The occupation of π₅ in 2-fluoropyrrole from energy bounds alone

2-Fluoropyrrole, C₄H₄FN, is the planar ring NH–C(F)–CH–CH–CH, numbered 1 to 5 in that order, with F6 on C2. The ring atoms lie on a circle in the yz plane, with z pointing from its centre to N1 and numbers increasing from +z towards +y, and outside bonds are radial. It has N1–C2 = 1.36, C2–C3 = 1.38, C3–C4 = 1.43, C4–C5 = 1.38, C5–N1 = 1.38, C2–F6 = 1.33, N–H = 1.01 and C–H = 1.09 Å. Ĥ is the Coulomb Hamiltonian of 8 π electrons (36 more are frozen) in 6 orbitals: π₁² π₂² π₃² π₄² of Hartree–Fock (RHF) in cc-pVDZ, and the 2 virtual π combinations closest to the STO-3G space. Its rounded integrals define a finite-basis problem, not the continuum one. Energies are in mEh, with totals counted from E(RHF) = −307.675 Eh. The Fock levels are π₁ −709 (81% on F6), π₂ −570 (48% on N1), π₃ −358, π₄ −297 (37% on C5), π₅ 281 (32% on C2) and π₆ 359 (36% on C4). Percentages are uncertified weights of orbitals on atoms and, below, of vectors in excitations i → a of the RHF determinant (only the largest are listed).

ψ is the lowest of 105 ¹A′ states (in Cs), and A is the occupation of π₅, the number of electrons in that orbital. Operators are projected on these states. Enclose ⟨A⟩ in ψ from the concavity of the lowest energy of Ĥ + λA, using a sharp floor under the second level and these trial states, found anew at each λ in fixed orbitals: Ritz vectors in the Hartree–Fock determinant's Krylov spaces. Bounds are rounded outwards. Widths are taken from the printed bounds; other table entries, intermediate steps and diagnostics use unrounded values.

As exceptions, the worked example's bounds on ⟨A⟩, its δ, each λ* and ratios quoted in the text come from the printed numbers. The Ritz bound U is rounded up, and Temple's L down.

The RHF value is 0. A's spectrum lies between A₋ = 0 and A₊ = 2. With ψ as a trial state, the lowest ¹A′ level of Ĥ + λA obeys E₀(λ) ≤ E₀(0) + λ⟨A⟩. So ⟨A⟩ is enclosed by a Ritz bound U ≥ E₀(0) and Temple's L = E − σ²/(β − E) ≤ E₀(±λ), where E and σ are a trial state's mean energy and spread. β is the second level (at λ = 0, 44% π₃ → π₅) rounded down, and is proved by an untimed Cholesky factorization after lifting the lowest state. λ is in mEh.

Krylov 4 (4 functions) has U = −46.617. At λ = 100, L = −41.4050 − 10.353²/(328 + 41.4050) ≈ −41.696, so ⟨A⟩ ≥ (−41.696 + 46.617)/100 ≈ 0.049. At λ = −50, L = −50.1051 − 18.667²/(233 + 50.1051) ≈ −51.336, so ⟨A⟩ ≤ (−46.617 + 51.336)/50 ≈ 0.095.
λ | E | σ | β | L | ⟨A⟩
−200 | −68.141 | 44.8 | 81 | −81.600 | ≤ 0.175
−100 | −54.508 | 24.3 | 188 | −56.942 | ≤ 0.104
−50 | −50.105 | 18.7 | 233 | −51.336 | ≤ 0.095
−20 | −47.923 | 16.1 | 258 | −48.775 | ≤ 0.108
−10 | −47.257 | 15.4 | 265 | −48.018 | ≤ 0.141
0 | −46.618 | 14.7 | 273 | −47.298 | –
20 | −45.415 | 13.5 | 286 | −45.968 | ≥ 0.032
50 | −43.776 | 12.1 | 304 | −44.194 | ≥ 0.048
100 | −41.405 | 10.4 | 328 | −41.696 | ≥ 0.049
200 | −37.654 | 9.16 | 355 | −37.868 | ≥ 0.043
500 | −30.715 | 11.8 | 384 | −31.054 | ≥ 0.031

Summed over excited states, the uncertified curvature −E₀″(0) is χ = 2×0.0904²/449 (38% π₃ → π₅) + 2×0.196²/659 (27% π₄² → π₅²) + 2×0.0886²/673 (26% π₃ π₄ → π₅²) + 2×0.102²/903 (32% π₃² → π₆²) + … ≈ 0.000279. If the uncertainty δ = U − L(0) = 0.681 and χ stayed constant, ±λ would give a width of 2δ/λ + χλ, which is least, 0.039, at λ* = √(1.362/0.000279) ≈ 70. Of the actual 0.046, rounding aside, about 46% comes from the errors of L, 43% from curvature and the rest from the error of U. Upper bounds E cannot replace L: doing so at λ = ±5 would claim [0.0620, 0.0632], and miss the true 0.0643.

For each trial space, trying round λ in a range set by λ*, the excitation gap and A's spread, and with the width in units of 0.0643, the distance from RHF's 0 to the uncertified true 0.0643:
trial | dimension | ms each | δ | λ* | best λ tried | lower | upper | width
RHF | 1 | <0.1 | 150 | 1000 | 2000, −100 | A₋ | A₊ | 31
Krylov 2 | 2 | <0.1 | 17 | 350 | 500, −100 | 0.00 | 0.36 | 5.6
Krylov 4 | 4 | 0.1 | 0.68 | 70 | 100, −50 | 0.049 | 0.095 | 0.72
Krylov 6 | 6 | 0.2 | 0.049 | 19 | ±20 | 0.059 | 0.071 | 0.19
Krylov 8 | 8 | 0.3 | 0.0051 | 6.0 | ±5 | 0.0626 | 0.0662 | 0.056
Krylov 12 | 12 | 0.3 | 5.0×10⁻⁵ | 0.60 | ±0.5 | 0.06417 | 0.06452 | 0.0054

From Krylov 4 to Krylov 12, δ shrinks 14000-fold and the width 130-fold. The largest changes of occupation from RHF are π₂ −0.014, π₃ −0.035, π₄ −0.062, π₅ +0.064 and π₆ +0.049 (uncertified).